Weighted clusters for the spin-1 bilinear-biquadratic model on a six-coordinated hexagonal net, J = (1, 0.4, 0.8), b = −0.5

Spins 1 sit on an infinite six-coordinated hexagonal net. Its 3D cell has six sites (A1 to A6), and A3(0,0,1) is A3 shifted by (0,0,1) cells. Each cell's 18 bonds form three symmetry classes:
class 1, J₁ = 1: A1–A3, A1–A3(0,0,1), A2–A5, A2–A5(0,0,−1), A4–A6, A4–A6(0,0,−1) (making chains)
class 2, J₂ = 0.4: A1–A6(1,0,0), A1–A6(1,0,−1), A2–A3(−1,−1,0), A2–A3(−1,−1,1), A4–A5(0,1,0), A4–A5(0,1,−1) (making chains)
class 3, J₃ = 0.8: A1–A2, A1–A4, A2–A4, A3–A5(0,0,−1), A3–A6(0,0,−1), A5–A6 (making triangles)
H = Σ J [Sᵢ·Sⱼ + b (Sᵢ·Sⱼ)²] counts each bond once, with b = −0.5 and ħ = 1. Bound the ground-state energy per site, e.

Bounds are rounded outwards (lower ones down, upper ones up). Gaps and percentages come from the printed numbers.

Let c₁, c₂, c₃ be the means of ⟨S·S⟩ over each class and q₁, q₂, q₃ those of ⟨(S·S)²⟩ over each class. Then e = c₁ + 0.4 c₂ + 0.8 c₃ − 0.5 q₁ − 0.2 q₂ − 0.4 q₃. One bond has S·S = −2, −1, 1 at total spin 0, 1, 2, with levels −4, −1.5, 0.5 in class 1; −1.6, −0.6, 0.2 in class 2; −3.2, −1.2, 0.4 in class 3. Term by term, e ≥ −4 − 1.6 − 3.2 = −8.8000.

Any state bounds e from above. These repeat a unit along the given cell vectors, perhaps with commuting or disjoint gates on top, so that interval arithmetic can evaluate them on the infinite lattice.
optimized unit | repeated by | e ≤
18 unentangled spins | (2,1,0) (1,2,0) (0,0,1) | −3.8281
three 6-site clusters | (2,1,0) (1,2,0) (0,0,1) | −4.0513
three 6-site clusters joined by nine 2-site gates | (2,1,0) (1,2,0) (0,0,1) | −4.1977

For Anderson's cluster bound, spread one cell's total couplings, 6 for c₁, 2.4 for c₂, 4.8 for c₃, −3 for q₁, −1.2 for q₂ and −2.4 for q₃, over the matching terms in a cluster, to make an operator W. Averaged over its symmetry copies, ⟨W⟩ = 6e in the ground state, so e ≥ λ/6 for its lowest eigenvalue λ. The weights can be tuned, and other terms added with weights that cancel over equivalent places, since neither changes that average. These are five of 38 clusters tried with tuned weights, each the best trade-off of bound and simplicity in its size range, except IV, picked as a weaker contrast:
I, A1 with four of its six neighbours and one further site: A1, A2, A4, A3, A3(0,0,1), A2(1,1,0)
II, a square with three of its 16 neighbours: A1, A3, A1(0,0,−1), A6(1,0,−1), A5(0,0,−1), A6(0,0,−1), A3(1,0,0)
III, A1 with its six neighbours and one further site: A1, A2, A4, A3, A3(0,0,1), A2(1,1,0), A6(1,0,0), A6(1,0,−1)
IV, a square with four of its 16 neighbours: A1, A3, A1(0,0,−1), A6(1,0,−1), A5(0,0,−1), A5(1,0,−1), A2, A2(0,0,−1)
V, A1 with its six neighbours and three further sites: A1, A2, A4, A3, A3(0,0,1), A2(1,1,0), A6(1,0,0), A6(1,0,−1), A6, A6(0,0,−1)

The table has certified lower bounds on e, with the number of free weights in brackets. The gap is from a row's best bound to the best trial state's energy, relative to 2.7310, that state's depth below the infinite-temperature energy −22/15.
cluster | sites | bonds by class | equal weights | tuned weights | added pair terms | added four-site terms | gap | seconds
I | 6 | 2+2+3 | −5.4893 | −4.9942 (4) | none free | none free | 29% | 0.1
II | 7 | 2+2+4 | −5.4508 | −4.9832 (6) | none free | none free | 29% | 0.2
III | 8 | 2+4+3 | −5.1255 | −4.5877 (6) | −4.5499 (10) | none free | 13% | 0.9
IV | 8 | 4+2+4 | −5.6190 | −5.5165 (6) | −5.5160 (10) | none free | 48% | 0.9
V | 10 | 4+4+5 | −4.9276 | −4.5710 (10) | −4.5205 (24) | not run | 12% | 24
On V, tuned weights close 49% of the gap from −4.9276 and added pair terms 6.9%. The 7 sites of II beat the 8 of IV by 0.5328.

Number the sites of III from 1 to 8. Each row's terms share its weight evenly.
for | terms | equal weight | mean in a ground state of that W | tuned weight
c₁ | 1–4, 1–5 | 6 | −1.436 | 6
c₂ | 1–7, 1–8 | 1.2 | −0.582 | 2.4
c₂ | 4–6, 5–6 | 1.2 | −1.403 | 0
c₃ | 1–2 | 1.6 | −0.006 | 1.7
c₃ | 1–3 | 1.6 | −0.006 | 1.71
c₃ | 2–3 | 1.6 | −1.986 | 1.39
q₁ | 1–4, 1–5 | −3 | 2.806 | −3
q₂ | 1–7, 1–8 | −0.6 | 1.703 | −1.2
q₂ | 4–6, 5–6 | −0.6 | 2.717 | 0
q₃ | 1–2 | −0.8 | 1.435 | −1.17
q₃ | 1–3 | −0.8 | 1.435 | −1.17
q₃ | 2–3 | −0.8 | 3.986 | −0.06
Equal weights let c₃ be −1.986 on 2–3 but −0.006 on the equivalent 1–3. Tuning gives these two terms the weights 1.4 and 1.7, and both means become −0.565 in a mixture of the tuned W's lowest states. For total Sᶻ = 3, 4, 5, 6, 7, W's lowest levels are −27.5301, −27.5301, −27.5301, −27.5243, −7.5199, and no other sector goes below the least of them. With these rounded weights, interval Cholesky factorization proves W ≥ −27.5302, so e ≥ −4.5884. The table's −4.5877 comes from a separate certificate, with the weights tuned to seven decimals.

That optimum still tells apart operators that the lattice makes equivalent. Added terms equalize the set below, the best of up to four tried, using one of the four further free weights.
added terms | mean beforehand | weight
S·S on 1–6 | 0.761 | −2.7
S·S on 4–8, 5–7 | 0.942 | 2.7
The twelve earlier weights are now 6, 3.65, −1.25, 1.7, 1.69, 1.41, −3, −0.99, −0.21, −1.16, −1.17, −0.07. With this rounding, W ≥ −27.3099, so e ≥ −4.5517, a gain of 0.0367. The table's −4.5499 comes from a separate certificate, with all ten free weights tuned to seven decimals.

The best lower bound is the table's entry for V with added pair terms, whose certificate isn't printed. So −4.5205 ≤ e ≤ −4.1977, which is 0.3696 to 0.6924 below the unentangled state's −3.8281. Diagonalizing 12 sites with periods (1,0,0) (0,1,0) (0,0,2) gives an uncertified −3.9147, which the upper bound rules out for the infinite lattice.
uncertified mean | optimum of cluster V | best trial state | difference × coefficient in e
c₁ | −1.3143 | −1.2433 | 0.0710
c₂ | −0.9941 | −0.8095 | 0.0738
c₃ | −0.5574 | −0.5248 | 0.0261
q₁ | 2.5151 | 2.3700 | 0.0726
q₂ | 2.0515 | 1.8348 | 0.0433
q₃ | 1.7369 | 1.6471 | 0.0359
The last column adds up to 0.3227, which differs from cluster V's gap of 0.3228 owing to rounding.

Retuning cluster III, without added terms, at other values of b gives these bounds, beside some of its uncertified means:
b | e ≥ | q₁ | q₂ | q₃
−1.1 | −7.5189 | 2.67 | 1.98 | 1.85
−0.9 | −6.5334 | 2.65 | 1.99 | 1.83
−0.7 | −5.5555 | 2.63 | 1.99 | 1.80
−0.3 | −3.6337 | 2.55 | 2.00 | 1.72
−0.1 | −2.6990 | 2.48 | 2.01 | 1.66
0.3 | −0.9341 | 2.17 | 1.95 | 1.49
Used as a trial state at another b, the original ground state has energy e + (q₁ + 0.4 q₂ + 0.8 q₃)(b + 0.5), which can't be below that row's bound. Since e ≤ −4.1977, b = 0.3 gives q₁ + 0.4 q₂ + 0.8 q₃ ≥ (−0.9341 + 4.1977)/0.8 ≥ 4.079 and b = −1.1 gives q₁ + 0.4 q₂ + 0.8 q₃ ≤ (−7.5189 + 4.1977)/(−0.6) ≤ 5.536.